The low levels of He₂H⁴⁺ as a bent triatomic

Nuclei 1–3, of charges 2, 1, 2, are fixed in the xy plane with R₁₂ = 2, R₂₃ = 2 and an angle of 75° at 2, which the x axis bisects. An electron in ℝ³, at distances r₁, r₂, r₃ from them, has H = −½Δ − 2/r₁ − 1/r₂ − 2/r₃ in atomic units. Which levels lie below −1.53125, and in what order?

Bounds are rounded outwards (lower ones down, upper ones up). Gaps come from the printed bounds.

The point group C₂v makes the sites within {1,3} equivalent. Its 4 symmetry sectors are named here by a function that belongs to each, about the centroid, (s) being the invariant one. The second level of (s) is called 2(s). One s orbital on each of the 3 sites spans 2×(s) and (y), and the 9 p orbitals span 3×(s), 3×(y), 2×(z) and (yz).

The table gives the distances Rᵢⱼ and, from their unrounded values, the potential of the other charges Zⱼ and ⟨H⟩ (rounded up) in each nucleus's own 1s orbital.
site | to 1 | to 2 | to 3 | Σ Zⱼ/Rᵢⱼ | 1s energy
1 | 0 | 2 | 2.44 | 1.32 | −3.32
2 | 2 | 0 | 2 | 2.00 | −2.39

By Birman–Schwinger, the levels below −(1.75)²/2 are as many as the eigenvalues above 1.75 of Σ ZᵢPᵢₙ/n, where Zᵢ is site i's charge and Pᵢₙ projects on its shell n of Sturmians (hydrogen orbitals with exponent 1.75) in the inner product of −½Δ + 1.53125. Past shell N, replacing 1/n by 0 can only lower that count, and by 1/(N+1) only raise it. The larger count is finite once 5/(N+1) < 1.75, from N = 2 on. Interval arithmetic gives these numbers of levels in each sector, and of states in all:
N | (s) | (y) | (z) | others | states | time
2 | 1–6 | 1–4 | 0–2 | 0–1 | 2–13 | 10 ms
3 | 2–4 | 1–2 | 0–1 | 0 | 3–7 | 10 ms
4 | 2–3 | 1 | 1 | 0 | 4–5 | 10 ms
6 | 3 | 1 | 1 | 0 | 5 | 20 ms
So exactly 5 states, not counting spin, lie below −1.53125.

Moving the exponent from 1.75 until a count changes encloses each level E.
level | N=4 (40 ms) | N=8 (0.1 s) | N=15 (4.0 s) | functions | last gap/(−E)
1(s) | [−3.68, −3.22] | [−3.507, −3.425] | [−3.481, −3.463] | 1052 | 0.5%
2(s) | [−2.34, −2.06] | [−2.248, −2.208] | [−2.2335, −2.2252] | 1052 | 0.4%
3(s) | [−1.79, −1.39] | [−1.676, −1.632] | [−1.6608, −1.6523] | 1052 | 0.5%
1(y) | [−3.50, −2.81] | [−3.27, −3.14] | [−3.229, −3.203] | 988 | 0.8%
1(z) | [−1.791, −1.719] | [−1.7734, −1.7687] | [−1.77223, −1.77176] | 868 | 0.03%
Of 7 pairs of levels in different sectors, these columns order 5, 7 and 7. N = 15 proves 1(s) < 1(y) < 2(s) < 1(z) < 3(s).

The first excitation, to 1(y), costs between 0.234 and 0.278.

With all lengths times 2, N = 15 gives 1(s) in [−2.697, −2.620], 1(y) in [−2.694, −2.616], 2(s) in [−1.5731, −1.5640], 1(z) in [−1.2074, −1.2054] and 3(s) in [−1.320, −1.308]. So on the way 1(z) crosses 3(s).